Pairing of 5 active spin-½ atoms in shells of a circular trap: quasi-spin bounds

Above one frozen level, the model keeps five levels at ε = 0, 1, 2, 3, 4 (in model units), with room for 2, 3, 4, 5, 6 time-reversed pairs. Of the 5 spin-½ atoms, one in level 5 stays unpaired (seniority 1), and its fixed energy 4 is left out. With p_j pairs in level j, and S₊ = Σ S_j₊ creating a pair in any state,
H = 2 p₂ + 4 p₃ + 6 p₄ + 8 p₅ − G S₊S₋, G = 0.5.
Bound the lowest energy E in this sector.

Bounds are rounded outwards (lower ones down, upper ones up), and the terms that go into them to the safe side. Gaps come from the printed numbers, unless stated otherwise.

Blocking leaves Ω = 2, 3, 4, 5, 5 places for 2 pairs. The levels are quasi-spins 1, 3/2, 2, 5/2, 5/2, with S_j₊S_j₋ = p_j(Ω_j − p_j + 1). The Fermi sea p = (2, 0, 0, 0, 0) gives E ≤ 0 − 0.5·(2·1) = −1. The total quasi-spin is ≤ 19/2, so its Casimir gives S₊S₋ ≤ 2·18 = 36 and E ≥ 0 − 0.5·36 = −18. The state φ that attains 36 fills each level to 2/19, and has energy (2/19)·92 − 18 ≤ −8.31.

Schur complement. The state φ draws 2 of 19 places without replacement, so its energy variance is (2·17/18)·[576/19 − (92/19)²] ≤ 12.977. Orthogonal to φ the quasi-spin is ≤ 17/2, so S₊S₋ ≤ 1·17 and H ≥ 0 − 0.5·17 = −8.5. With φ's energy rounded down, the lower root of (−8.316 − E)(−8.5 − E) = 12.977 gives E ≥ −12.02.

Cooper pairs as bosons. Since p_j ≥ S_j₊S_j₋/Ω_j, Cauchy–Schwarz shows that each pair has at least the energy z, for any z < 0 with G Σ Ω_j/(2ε_j − z) ≤ 1. At z = −5.456 that sum is 0.5·(2/5.456 + 3/7.456 + 4/9.456 + 5/11.456 + 5/13.456) < 1, so E ≥ 2·(−5.456) ≥ −10.92.

Two-level pieces. Write H as a sum of four pieces, each with one step of the spectrum and a share of G, so that E is at least the sum of their minima. With q pairs above level k, a piece is tridiagonal in q, for two quasi-spins that Perron–Frobenius makes maximal.
k | piece | quasi-spins | q | lowest ≥
1 | 2 q − 0.15 S₊S₋ | 1, 17/2 | 0 to 2 | −2.243
2 | 2 q − 0.155 S₊S₋ | 5/2, 7 | 0 to 2 | −3.252
3 | 2 q − 0.13 S₊S₋ | 9/2, 5 | 0 to 2 | −3.280
4 | 2 q − 0.065 S₊S₋ | 7, 5/2 | 0 to 2 | −1.903
Piece 1 has diagonal (−0.3, −0.85, −0.8) and off-diagonal −0.15·(√34, 8). Shifted by 2.243, its pivots are 1.94, 0.999, 0.0020 > 0.
Piece 2 has diagonal (−1.24, −0.945, −0.03) and off-diagonal −0.155·(√112, √130). Shifted by 3.252, its pivots are 2.01, 0.970, 0.00091 > 0.
Piece 3 has diagonal (−2.08, −0.47, 1.66) and off-diagonal −0.13·(√160, √162). Shifted by 3.280, its pivots are 1.20, 0.557, 0.022 > 0.
Summing all four, E ≥ −10.68.

Barta. No off-diagonal element of H is positive, so E is at least the least local energy Hψ/ψ of any ψ > 0. With the amplitude Π x_j^p_j on each placement of the 2 pairs, Hψ/ψ = Σ 2ε_j p_j − G[2 + (Σ p_j/x_j)(Σ (Ω_j − p_j) x_j)]. For x = 1, 0.7318, 0.577, 0.4763, 0.4055, the five lowest of the 15 fillings p and the highest are
(2, 0, 0, 0, 0): 0 − 0.5·(2 + 2·8.9124) ≥ −9.913
(0, 0, 2, 0, 0): 8 − 0.5·(2 + 3.4663·9.7584) ≥ −9.913
(0, 2, 0, 0, 0): 4 − 0.5·(2 + 2.733·9.4488) ≥ −9.912
(0, 0, 0, 0, 2): 16 − 0.5·(2 + 4.932183·10.1014) ≥ −9.911
(0, 0, 0, 2, 0): 12 − 0.5·(2 + 4.19904·9.9598) ≥ −9.911
(1, 0, 0, 0, 1): 8 − 0.5·(2 + 3.4661·9.5069) ≥ −9.476
So E ≥ −9.913.

The projected BCS state (S₁₊ + 0.74 S₂₊ + 0.59 S₃₊ + 0.48 S₄₊ + 0.41 S₅₊)²|blocked⟩/2! has a squared norm of about 22.8, the t² coefficient of (1 + t)² (1 + 0.5476 t)³ (1 + 0.3481 t)⁴ (1 + 0.2304 t)⁵ (1 + 0.1681 t)⁵. It has ⟨p⟩ ≈ 0.529, 0.467, 0.408, 0.343, 0.253 and, from unrounded values, Σ 2ε_j⟨p_j⟩ ≤ 6.64951 and ⟨S₊S₋⟩ ≥ 32.89327, so E ≤ 6.64951 − 0.5·32.89327 ≤ −9.7971. Barta's least and greatest local energies Hψ/ψ for a converged ψ > 0 (15 components, 10 ms) give −9.7983 ≤ E ≤ −9.7982, with ⟨p⟩ ≈ 0.530, 0.473, 0.403, 0.345, 0.250. That upper bound is a gain of 8.7982 on the sea, of which this projected state misses 0.013%.

The column G = 0.5 gives the gap from each lower bound above to −9.7982, as a share of that gain. The other two use their own gains, and retuned, unrounded bounds.
method | G = 0.125 | G = 0.5 | G = 2 | time
Casimir | 1696% | 93% | 16% | <1 ms
Schur | 1316% | 25% | 0.17% | <1 ms
bosons | 92% | 13% | 6.9% | 80 ms
two-level pieces | 202% | 10% | 0.40% | 50 ms
Barta | 64% | 1.3% | 0.037% | 20 ms